The best order of 4 unequal ions in a linear harmonic trap

4 classical particles move on the x axis: 2 of kind A (charge q = 1, trap energy 0.5x²), 1 of kind B (charge q = 2, trap energy 0.5x²) and 1 of kind C (charge q = 3, trap energy 0.5x²). A pair at distance r adds qq′/r. Find the order in the ground state, and enclose its energy E₀.

Bounds, including the cost of other orders, are rounded outwards (lower ones down, upper ones up), and the closest rival's energy down and its slack up. Percentages come from the printed bounds.

Clusters first. Write each trap energy as kx²/2. The k total 4, so Lagrange's identity bounds the trap energy below by Σ_pairs kk′r²/8, and each pair can be minimized alone.
pair | number | energy | best r | minimum
AA | 1 | (1/8)r² + 1/r | 1.587 | 0.9449
AB | 2 | (1/8)r² + 2/r | 2 | 1.5000
AC | 2 | (1/8)r² + 3/r | 2.289 | 1.9656
BC | 1 | (1/8)r² + 6/r | 2.884 | 3.1201
So E₀ ≥ 10.99. The sum of a triple's three such pair energies has the minimum (certified as below) AAB 4.276 (×1), AAC 5.209 (×1), BAC 6.845 (×2). Each pair lies in 2 triples, and dividing the total by 2 gives E₀ ≥ 11.58.

In a fixed order each pair energy is convex in x′ − x, so it lies above its tangent at trial positions, a constant force qq′/r². The particles then decouple. With G the net force on one from the others, minimizing kx²/2 − Gx gives E ≥ E_trial − Σ (kx − G)²/(2k) for that whole order. Take BAAC at −1.9, −0.5, 0.4, 2. For each later particle, a row gives the distance, the pair energy and the force on that particle.
B₁ | 1.4, 1.429, 1.02 | 2.3, 0.87, 0.378 | 3.9, 1.538, 0.394
A₂ | 0.9, 1.111, 1.235 | 2.5, 1.2, 0.48
A₃ | 1.6, 1.875, 1.172
particle | G | kx | slack
B₁ | −1.792 | −1.9 | 0.0058
A₂ | −0.695 | −0.5 | 0.019
A₃ | 0.441 | 0.4 | 0.00084
C₄ | 2.046 | 2 | 0.0011
The rows' pair energies sum to 3.837 + 2.311 + 1.875, and the trap adds 4.010. The minimum for BAAC is therefore in [12.006, 12.033].

trial for BAAC | lower | upper | gap/E₀
equal spacing 1.3 from −1.95, matched to the equilibrium | 10.5 | 12.4 | 16%
equilibrium rounded to 0.1 | 12.006 | 12.033 | 0.22%
equilibrium rounded to 0.01 | 12.02832 | 12.02852 | 0.0017%
equilibrium rounded to 0.001 | 12.0284807 | 12.0284879 | 6.0×10⁻⁵%
Measured from the final upper bound, the cluster bounds leave 8.6% and 3.7%.

The closest rival, ABAC, taken at −1.9, −0.7, 0.5, 2.1, has the unbalanced forces 0.15, −0.065, −0.109, 0.025, so it can't go below its energy less its slack, 12.897 − 0.020 = 12.877. Certifying all 6 orders (up to reflection) at their equilibria, in interval arithmetic, took under 0.01 s.
rank | order | spacings | E, at least
1 | BAAC | 1.35, 0.93, 1.61 | 12.0284866
2 | ABAC | 1.16, 1.18, 1.62 | 12.893
3 | AABC | 0.95, 1.13, 1.88 | 13.07
4 | ACAB | 1.31, 1.36, 1.36 | 13.56
5 | AACB | 0.95, 1.31, 1.78 | 13.77
6 | ABCA | 1.13, 1.65, 1.29 | 14.56
The first equilibrium's energy is at most 12.0284867. So 12.0284866 ≤ E₀ ≤ 12.0284867, and the ground state is BAAC. Any inequivalent order costs at least 0.86 more, about 7.1% of E₀.